Heat-bath dynamics of the Blume–Emery–Griffiths chain

Each site of an infinite chain has a spin +, 0 or −. A configuration's weight has a factor 1/4 for each bond +− or −+ and 1/2 for each spin 0. At rate 1 each site is redrawn given all the others. Bound the generator's gap Δ in equilibrium.

All bounds are rounded outwards (lower ones down, upper ones up). The percentage width comes from the printed bounds, as does the percentage after “at least”, which is rounded down.

Minus the generator is H = Σhᵢ, with projectors hᵢ = 1 − (conditional average over site i). In each context, with a dot for that site, the odds of +:0:− are
16:8:1 in +·+
4:2:1 in +·0 0·+
1:2:1 in +·− −·+
2:1:2 in 0·0
1:2:4 in 0·− −·0
1:8:16 in −·−

Path coupling gives Δ ≥ κ if a one-site difference between two copies always heals faster, by κ, than it spreads. The difference heals at rate 1, and spreads at the total variation by which it shifts a neighbour's law. When the site beyond is +, 0, −, that is:
difference | either side | worst total
+/0 | 18/175, 9/35, 9/28 | 9/14
+/− | 39/100, 3/7, 39/100 | 6/7
0/− | 9/28, 9/35, 18/175 | 9/14
So κ = 1 − 6/7 = 1/7.

H² is H plus anticommutators, and only nearby ones can be negative. They obey {hᵢ,hⱼ} ≥ −c(hᵢ + hⱼ), with c the largest canonical correlation below 1 between the two sites, given the rest. The leading cases, one for each nonzero value:
context | joint weights | c²
+··+ | [[16,8,1], [8,4,2], [1,2,1]] | 490000x² − 40329x + 324 = 0, x = 0.0733
+··0 | [[16,8,4], [8,4,8], [1,2,4]] | 171500x² − 23877x + 162 = 0, x = 0.132
+··− | [[16,32,16], [8,16,32], [1,8,16]] | 490000x² − 63009x + 324 = 0, x = 0.123
0··0 | [[4,2,1], [2,1,2], [1,2,4]] | (1225x − 9)(49x − 9) = 0, x = 9/49
So c ≤ 3/7: H² ≥ (1 − 2c)H gives Δ ≥ 1/7.

The transfer matrix on +, 0, − is [[4,2,1], [4,2,4], [1,2,4]]/4. From (4x − 3)(8x² − 14x − 3) = 0 its top eigenvalue is (7 + √73)/8, with left vector (1, 0.6930, 1) and right (1, 1.386, 1). Unrounded, these give P(++) = 0.174, P(+0) = 0.120, P(+−) = 0.0435, P(0+) = 0.120, P(00) = 0.0835, P(0−) = 0.120, P(−+) = 0.0435, P(−0) = 0.120, P(−−) = 0.174, which add up to 1 before rounding.

Upper bounds. A test function Σₓe^(ikx)uₓ gives Δ ≤ f/S, its Dirichlet form over its variance, per site. Below, [w] is 1 where the string w occurs and 0 elsewhere. For u = spin at k = 0, f sums probability × rate × |change|² over one direction of each move that contributes: +(0→+)+ 0.04474 × 16/25 × 1; +(0→+)0 0.03100 × 4/7 × 1; +(0→+)− 0.04474 × 1/4 × 1; +(−→+)+ 0.005592 × 16/25 × 4; +(−→+)0 0.01550 × 4/7 × 4; +(−→+)− 0.02237 × 1/4 × 4; +(−→0)+ 0.005592 × 8/25 × 1; +(−→0)0 0.01550 × 2/7 × 1; +(−→0)− 0.02237 × 1/2 × 1; 0(0→+)+ 0.03100 × 4/7 × 1; 0(0→+)0 0.02148 × 2/5 × 1; 0(0→+)− 0.03100 × 1/7 × 1; 0(−→+)+ 0.01550 × 4/7 × 4; 0(−→+)0 0.04297 × 2/5 × 4; 0(−→+)− 0.06200 × 1/7 × 4; 0(−→0)+ 0.01550 × 2/7 × 1; 0(−→0)0 0.04297 × 1/5 × 1; 0(−→0)− 0.06200 × 2/7 × 1; −(0→+)+ 0.04474 × 1/4 × 1; −(0→+)0 0.03100 × 1/7 × 1; −(0→+)− 0.04474 × 1/25 × 1; −(−→+)+ 0.02237 × 1/4 × 4; −(−→+)0 0.06200 × 1/7 × 4; −(−→+)− 0.08947 × 1/25 × 4; −(−→0)+ 0.02237 × 1/2 × 1; −(−→0)0 0.06200 × 2/7 × 1; −(−→0)− 0.08947 × 8/25 × 1. S is the Fourier sum of the covariances at all distances, and both come from unrounded values. The best few distinct bounds from each length of string, with k the best multiple of π/2 or π/3 for each u:
u | mean | covariance at distance 0, 1, … | k | S | f | Δ ≤
spin | 0 | 0.676, 0.261, 0.101 | 0 | 1.525 | 0.4952 | 0.325
[+] | 0.338 | 0.224, 0.0597, 0.0257 | 0 | 0.4261 | 0.1766 | 0.415
[0] | 0.324 | 0.219, −0.0218, 0.00216 | π | 0.2675226 | 0.2113429 | 0.791
[+] − [0] | 0.0133 | 0.662, 0.0162, 0.0300 | 0 | 0.785 | 0.599 | 0.764
[++] | 0.174 | 0.144, 0.0593, 0.0158 | 0 | 0.3157 | 0.2155 | 0.683
[+0] | 0.120 | 0.106, −0.0145, 0.00144 | π | 0.138 | 0.176 | 1.28
[+++] | 0.0895 | 0.0815, 0.0380, 0.0157 | 0 | 0.20315 | 0.19336 | 0.952
[++0] | 0.0620 | 0.0582, −0.00384, −0.00384 | 0 | 0.0435 | 0.0633 | 1.46
Optimizing u on 2, 3, 4, 5 sites (6, 18, 54, 162 parameters, 0.2 s) gives Δ ≤ 0.3246, 0.32245, 0.32238, 0.32238 at k = 0.

Lower bounds. Let εₘ be the least nonzero level of m consecutive terms with the worst fixed boundary. Terms more than 1 apart commute, so their products are ≥ 0, and ‖h‖ ≤ 1. Squaring the block and adding its translates, as Knabe did, then gives Δ ≥ (mεₘ − 1)/(m − 1). Gosset and Mozgunov's weights j(m + 1 − j) on the terms give (35/32)(ε₅ − 1/7) at m = 5. A semidefinite program also finds a γ for which H² − γH splits into positive m-term pieces and positive distant products, so Δ ≥ γ.
m | largest matrix | εₘ ≥ | that boundary | Knabe | Gosset–Mozgunov | unknowns in the program | γ | seconds
2 | 9 | 4/7 | 0…0 | 1/7 | 1/7 | 27 | 0.272 | 0.06
3 | 27 | 0.4654 | 0…0 | 0.1981 | 0.229 | 324 | 0.3169 | 0.2
4 | 81 | 0.4171 | 0…0 | 0.2228 | 0.258 | 3159 | 0.32162 | 7
5 | 243 | 0.3905 | 0…0 | 0.238 | 0.270 | – | not run | 0.3

So 0.32162 ≤ Δ ≤ 0.32238, a width of 0.24% of the upper bound. The level ε₅ exceeds Δ by at least 21%.